Band gap of a local-pseudopotential model of GaAs in the zincblende structure

The lattice is face-centred cubic (F4̄3m), with a = 5.64 Å. In conventional axes, a primitive cell has Ga at (0, 0, 0), and As at (1/4, 1/4, 1/4). Reciprocal vectors G = (h, j, l) have integer entries that are all even or all odd, and a position τ has phase G·τ = 2π(hτ₁ + jτ₂ + lτ₃).

In eV, an electron has H = 4.73 |k + G|² + V, where |G|² = h² + j² + l², with no spin–orbit coupling and no cutoff on G. V(G) is the mean of w exp(−iG·τ) over the two atoms' positions τ. The model's form factors w vanish except at these G and their images under symmetry:

G | G² | w of Ga | w of As
(1, 1, 1) | 3 | −2.18 | −4.08
(2, 0, 0) | 4 | −1.56 | −2.92
(2, 2, 0) | 8 | 0.42 | −0.15
(3, 1, 1) | 11 | 0.95 | 0.68

The lowest four bands Eₙ(k) are filled. Bound the gap Δ = min E₅(k) − max E₄(k) over the whole zone.

Bounds on V, |k| and the bands are rounded outwards (lower ones down, upper ones up), and scaled squared distances up. Unless stated otherwise, percentages and bounds on Δ come from the printed numbers.

Each species' structure factor gives the Fourier coefficients:

G | count | Σ exp(−iG·τ), Ga | Σ exp(−iG·τ), As | V(G)
(1, 1, 1) | 8 | 1 | i | −1.09 − 2.04i
(2, 0, 0) | 6 | 1 | −1 | 0.68
(2, 2, 0) | 12 | 1 | 1 | 0.135
(3, 1, 1) | 24 | 1 | −i | 0.475 − 0.34i

With their counts, the sizes add up to about 38.2, and subdividing the cell proves V ≥ −17. Symmetry and time reversal leave 1/48 of the zone, a polyhedron with corners Γ = (0, 0, 0), L = (1/2, 1/2, 1/2), X = (1, 0, 0), U = (1, 1/4, 1/4), K = (3/4, 3/4, 0) and W = (1, 1/2, 0). There |k| ≤ 1.119, so beyond a cutoff H ≥ d(G) = 4.73(|G| − 1.119)² − 17. Once every d exceeds 15, the Ritz matrix minus Σ V|G⟩⟨G|V/(d − 15) over omitted waves (Schur) is a lower matrix, whose levels below 15 eV are lower bounds. Where a coarse search puts the edges, the two matrices give:

waves | next G² | least d | E₄ at Γ | E₅ at Γ
27 | 11 | 6 | ≤ 9.26, no lower bound | ≤ 10.60, no lower bound
59 | 16 | 22 | [8.70, 8.92] | [10.12, 10.33]
137 | 27 | 62 | [8.854, 8.868] | [10.265, 10.277]
283 | 43 | 123 | [8.862463, 8.862520] | [10.272121, 10.272163]

With 283 waves, the main points of the zone have these levels.

k | levels for V = 0 | lower bands, roughly | E₄ | E₅
Γ | 0, 14.19 (×8) | −3.4, 8.9, 8.9 | [8.86, 8.87] | [10.27, 10.28]
L | 3.55 (×2), 13.01 (×6) | −1.9, 2.8, 7.9 | [7.94, 7.95] | [10.51, 10.52]
X | 4.73 (×2), 9.46 (×4) | −1.3, 2.7, 6.6 | [6.58, 6.59] | [10.59, 10.60]
W | 5.91 (×4), 15.37 (×4) | −1.3, 3.0, 5.7 | [5.97, 5.98] | [13.74, 13.75]
U | 5.32 (×3), 10.05 (×2) | −1.4, 2.9, 5.4 | [6.96, 6.97] | [11.18, 11.19]

In between, H(k) − 4.73|k|² is affine in k. So on a tetrahedron, the top Ritz value in the centre's four valence states is convex, and its corner values bound E₄ from above. For E₅, add to the lower matrix a large multiple of the projector on the centre's four lowest states. That has rank four, so the least eigenvalue μ is still at most E₅. For any point c, μ − 4.73|k − c|² is concave in k, so its least value at the corners bounds the whole cell. With rounded entries, twelve tetrahedra give E₅ ≥ 9.53:

corners (worst 6 cells) | μ there | c | 4.73 × squared distance to c | least difference
(1/2, 1/4, 0), L, U, W | 12.25, 9.64, 10.67, 13.23 | (0.6, 0.45, 0.45) | 1.20, 0.08, 1.14, 1.73 | 9.53
(1/2, 1/4, 0), L, K, W | 12.25, 9.64, 10.75, 13.22 | (0.55, 0.55, 0.41) | 1.24, 0.07, 1.18, 1.77 | 9.57
(1/2, 1/8, 1/8), L, U, (1/2, 1/4, 0) | 11.67, 9.74, 10.77, 12.10 | (0.6, 0.45, 0.45) | 1.05, 0.08, 1.14, 1.20 | 9.63
(3/8, 3/8, 0), L, K, (1/2, 1/4, 0) | 12.35, 9.77, 11.09, 12.27 | (0.53, 0.53, 0.44) | 1.15, 0.03, 1.38, 1.30 | 9.71
Γ, (1/2, 0, 0), (1/2, 1/8, 1/8), (1/2, 1/4, 0) | 9.75, 11.17, 11.65, 12.12 | Γ | 0, 1.19, 1.34, 1.48 | 9.75
Γ, (1/4, 1/4, 1/4), (1/2, 1/8, 1/8), (1/2, 1/4, 0) | 9.77, 10.60, 11.69, 12.17 | (0.01, 0.01, 0.01) | 0.01, 0.82, 1.27, 1.41 | 9.76

Conversely, E₄ ≥ 8.862463 at Γ and E₅ ≤ 10.272163 there too, so Δ ≤ 1.409700. The slack is the distance to that, as a share of its size. Now bisect the worst cell repeatedly, each half keeping its parent's bound if that is better. Here the corner values and distances aren't rounded.

tetrahedra | max E₄ ≤ | min E₅ ≥ | Δ ≥ | slack | time
3 + 3 | 12.67 | 8.63 | −4.04 | 387% | 0.6 s
12 + 12 | 10.26 | 9.56 | −0.70 | 150% | 3.1 s
50 + 50 | 9.04 | 10.03 | 0.99 | 30% | 13 s
200 + 200 | 8.8667 | 10.2721 | 1.4054 | 0.31% | 56 s
600 + 200 | 8.86253 | 10.27212 | 1.40959 | 0.0078% | 76 s

So 1.40959 ≤ Δ ≤ 1.409700 eV in this model. Before rounding, the cutoff's uncertainty in the two levels behind the upper bound makes up 91% of this interval. Discarding the cells whose bounds rule them out puts the maximum within 0.059 of Γ and the minimum within 0.0017 of Γ, up to symmetry. The direct gap at Γ is at most 10.272163 − 8.862463 = 1.409700, and so within 0.000110 of Δ.

Measured from E₄ at Γ, band 5 at three of these points depends on the form factors as follows.

w set to 0 at | Γ | L | X
no shell | [1.40, 1.42] | [1.64, 1.66] | [1.72, 1.74]
G² = 3 | [0.00, 0.01] | [−0.85, −0.84] | [−4.05, −4.04]
G² = 4 | [1.35, 1.36] | [0.93, 0.94] | [0.67, 0.68]
G² = 8 | [0.96, 0.97] | [1.44, 1.45] | [1.69, 1.70]
G² = 11 | [0.00, 0.01] | [−0.19, −0.18] | [0.49, 0.50]